Barta's rule for the spin-1/2 XXZ model on a graph of six sites and twelve bonds

The bonds ⟨ij⟩ are 1–2, 1–3, 1–4, 1–5, 2–5, 2–6, 3–4, 3–5, 3–6, 4–5, 4–6, 5–6. H = Σ J [SᵢˣSⱼˣ + SᵢʸSⱼʸ + Δ SᵢᶻSⱼᶻ], in the sector whose total Sᶻ is N below its maximum. Does Barta's rule, that E₀ ≥ min Hψ/ψ for positive ψ, apply to the lowest level E₀ of the sector named? Enclose that level.
  (a) N = 3; J = 4; Δ = 1; even under the site swap (1 6)(3 4), even under the site swap (1 6) and odd under ↑ ↔ ↓
  (b) N = 3; J = 4; Δ = −1/2; even under the site swap (1 6)(3 4), even under the site swap (1 6) and odd under ↑ ↔ ↓

Bounds are rounded outwards (lower ones down, upper ones up). Percentages come from the rounded numbers as printed.

(a) The amplitudes (with their weights) are ψ₁ on ↓↓↓↑↑↑ (8), ψ₂ on ↓↓↑↑↓↑ (4), ψ₃ on ↓↓↑↑↑↓ (2), ψ₄ on ↓↑↓↑↑↓ (4), ψ₅ on ↓↑↑↑↓↓ (2). The weight w counts the configurations that share an amplitude, up to a sign. H is symmetric for the squared norm Σ wψ², and ⟨H⟩ = Σ wψ(Hψ)/Σ wψ². Now
  (Hψ)₁ = −2ψ₁ + 2ψ₂ + 2ψ₃ − 2ψ₅
  (Hψ)₂ = 4ψ₁ + 2ψ₃ − 4ψ₄ + 2ψ₅
  (Hψ)₃ = 8ψ₁ + 4ψ₂ − 2ψ₃ + 2ψ₅
  (Hψ)₄ = −4ψ₂ − 2ψ₄ + 2ψ₅
  (Hψ)₅ = −8ψ₁ + 4ψ₂ + 2ψ₃ + 4ψ₄ − 6ψ₅
The rule needs every off-diagonal element of H to be negative or zero. Around ψ₂ → ψ₁ → ψ₃ → ψ₂ the elements are 4, 2, 4. An odd number are positive, and changing the signs of amplitudes keeps the elements' product. So they cannot all be made negative, and the rule does not apply.

For an upper bound, ψ = (1, −1, −1, −1, 3) has Hψ = (−12, 12, 12, 12, −36) and ⟨H⟩ = (−96 − 48 − 24 − 48 − 216)/(8 + 4 + 2 + 4 + 18) = −12. Yet (1, 1, 3, 3, 3) goes to (0, 4, 12, −4, −4), from which the rule would give the false E₀ ≥ −4/3.

Making every off-diagonal element negative can only lower E₀, as replacing ψ by |ψ| shows, and then the rule holds. That matrix maps (4, 5, 7, 4, 11) to (−54, −68, −88, −50, −148), so E₀ ≥ −68/5 = −13.6. Completing squares keeps the signs:
  ⟨ψ|H + 12|ψ⟩ = (8/5)(−2ψ₂ + 5ψ₄ + ψ₅)² + (16/5)(5ψ₁ + ψ₂ + ψ₃ − ψ₅)² + (36/5)(2ψ₂ + ψ₃ + ψ₅)² + (48/5)(ψ₂ − ψ₃)² ≥ 0,
so E₀ ≥ −12. The bounds meet, so E₀ = −12.

(b) Now
  (Hψ)₁ = ψ₁ + 2ψ₂ + 2ψ₃ − 2ψ₅
  (Hψ)₂ = 4ψ₁ + 2ψ₃ − 4ψ₄ + 2ψ₅
  (Hψ)₃ = 8ψ₁ + 4ψ₂ + ψ₃ + 2ψ₅
  (Hψ)₄ = −4ψ₂ + 4ψ₄ + 2ψ₅
  (Hψ)₅ = −8ψ₁ + 4ψ₂ + 2ψ₃ + 4ψ₄ + 3ψ₅
Around ψ₂ → ψ₁ → ψ₃ → ψ₂ the elements are 4, 2, 4, so again the rule does not apply.

For an upper bound, ψ = (5, −7, −4, −4, 9) has Hψ = (−35, 46, 26, 30, −65) and ⟨H⟩ = (−1400 − 1288 − 208 − 480 − 1170)/(200 + 196 + 32 + 64 + 162) = −2273/327 ≤ −6.9510. Yet (1, 1, 3, 1, 2) goes to (5, 10, 19, 4, 12), from which the rule would give the false E₀ ≥ 4.

With its off-diagonal elements made negative, H maps (4, 6, 7, 3, 7) to (−36, −56, −63, −26, −61), so E₀ ≥ −28/3 ≥ −9.3334. Better,
  ⟨ψ|H + 7|ψ⟩ = (4/11)(−4ψ₂ + 11ψ₄ + 2ψ₅)² + 4(4ψ₁ + ψ₂ + ψ₃ − ψ₅)² + (4/3)(ψ₂ + 3ψ₃ + 2ψ₅)² + (1/627)(101ψ₂ + 76ψ₅)² + (11/19)ψ₂² ≥ 0,
so E₀ ≥ −7.

Hence −7 ≤ E₀ ≤ −6.9510, a gap of 0.70% of the trial energy's depth below the best unsymmetrized configuration (at 0). Numerically (uncertified) E₀ ≈ −6.9586, so the lower bound has 84% of the slack.